A conformal image of the disc, of degree 7

The region is the image of |z| < 1 under f = z + z²/2 + z³/4 + 3z⁴/16 + z⁵/10 + z⁶/24 + z⁷/28. Bound the lowest eigenvalue λ of the continuum −∇² with a hard wall.

Bounds are rounded outwards (lower ones down, upper ones up). Gaps and percentages come from the printed bounds.

Here f′ = 1 + z + 3z²/4 + 3z³/4 + z⁴/2 + z⁵/4 + z⁶/4. As (1 − z)f′ = 1 − z²/4 − z⁴/4 − z⁵/4 − z⁷/4 has a positive real part, f is close-to-convex and so one-to-one (Kaplan). Pulled back to the disc, with z = r exp(iθ), the problem is −∇²ψ = λ|f′|²ψ. The area is π(1 + 1/2 + 3/16 + 9/64 + 1/20 + 1/96 + 1/112) ≤ 1.89748π, so with j = 2.4048255…, Faber–Krahn gives λ ≥ j²/1.89748 ≥ 3.047. The trial state 1 − r² gives λ ≤ 1/(1/6 + 1/24 + 3/320 + 3/640 + 1/840 + 1/5376 + 1/8064) ≤ 4.467. The torsion function solves −∇²w₁ = |f′|² term by term:

source | term of w₁ | ∫source×w₁/π
1 | (1 − r²)/4 | 289/1536
r² | (1 − r⁴)/16 | 0.0660885
9r⁴/16 | (1 − r⁶)/64 | 0.0192019
9r⁶/16 | 9(1 − r⁸)/1024 | 0.0117811
r⁸/4 | (1 − r¹⁰)/400 | 0.0035481
r¹⁰/16 | (1 − r¹²)/2304 | 0.0006415
r¹²/16 | (1 − r¹⁴)/3136 | 0.0004859
2r × cos θ | (r − r³)/4 × cos θ | 0.0684710
3r³/2 × cos θ | (r − r⁵)/16 × cos θ | 0.0265935
9r⁵/8 × cos θ | 3(r − r⁷)/128 × cos θ | 0.0122582
3r⁷/4 × cos θ | 3(r − r⁹)/320 × cos θ | 0.0055445
r⁹/4 × cos θ | (r − r¹¹)/480 × cos θ | 0.0013379
r¹¹/8 × cos θ | (r − r¹³)/1344 × cos θ | 0.0005071
3r²/2 × cos 2θ | (r² − r⁴)/8 × cos 2θ | 0.0148996
3r⁴/2 × cos 2θ | 3(r² − r⁶)/64 × cos 2θ | 0.0091739
3r⁶/4 × cos 2θ | (r² − r⁸)/80 × cos 2θ | 0.0031157
3r⁸/8 × cos 2θ | (r² − r¹⁰)/256 × cos 2θ | 0.0011286
r¹⁰/4 × cos 2θ | (r² − r¹²)/560 × cos 2θ | 0.0005706
3r³/2 × cos 3θ | 3(r³ − r⁵)/32 × cos 3θ | 0.0058105
r⁵ × cos 3θ | (r³ − r⁷)/40 × cos 3θ | 0.0026209
3r⁷/8 × cos 3θ | (r³ − r⁹)/192 × cos 3θ | 0.0007099
3r⁹/8 × cos 3θ | 3(r³ − r¹¹)/896 × cos 3θ | 0.0005372
r⁴ × cos 4θ | (r⁴ − r⁶)/20 × cos 4θ | 0.0012984
r⁶/2 × cos 4θ | (r⁴ − r⁸)/96 × cos 4θ | 0.0004681
3r⁸/8 × cos 4θ | (r⁴ − r¹⁰)/224 × cos 4θ | 0.0002653
r⁵/2 × cos 5θ | (r⁵ − r⁷)/48 × cos 5θ | 1/4608
r⁷/2 × cos 5θ | (r⁵ − r⁹)/112 × cos 5θ | 0.0001639
r⁶/2 × cos 6θ | (r⁶ − r⁸)/56 × cos 6θ | 0.0000797

The last column adds up to m₁ ≤ 0.44567. The disc with the same torsional rigidity πm₁ has a lower level (Kohler-Jobin), so λ ≥ j²/√(8m₁) ≥ 3.0627. Iterate −∇²wₙ₊₁ = |f′|²wₙ exactly, with mₙ = ∫|f′|²wₙ/π and m₀ = area/π. Then wₙ has the energy m₂ₙ₋₁/m₂ₙ, an upper bound, and the variance m₂ₙ₋₂/m₂ₙ − (m₂ₙ₋₁/m₂ₙ)². From below, Payne–Rayner's (∫ψ)² ≥ (4π/λ)∫ψ² gives λ²ⁿ⁺¹ ≥ 4/m₂ₙ, and Temple can use λ₂ ≥ 6.09, twice Faber–Krahn's bound (Krahn–Szegő).

n | m₂ₙ₋₁ | m₂ₙ | variance | Payne–Rayner | Temple | upper | Temple's gap/upper | time so far
1 | 0.44566959 | 0.13992053 | 3.416 | 3.0576 | 2.009 | 3.186 | 37% | 5 ms
2 | 0.045320077 | 0.014753252 | 0.048 | 3.0664 | 3.056 | 3.072 | 0.52% | 30 ms
3 | 0.0048070513 | 0.0015665469 | 0.0016 | 3.0671 | 3.06803 | 3.068566 | 0.017% | 0.1 s

The best mixtures of the first two, three and four iterates put λ in [3.0614, 3.0690], [3.068425, 3.068444] and [3.068443, 3.068444]. Against the last upper bound, Faber–Krahn is 0.70% too low, and Kohler-Jobin 0.19%.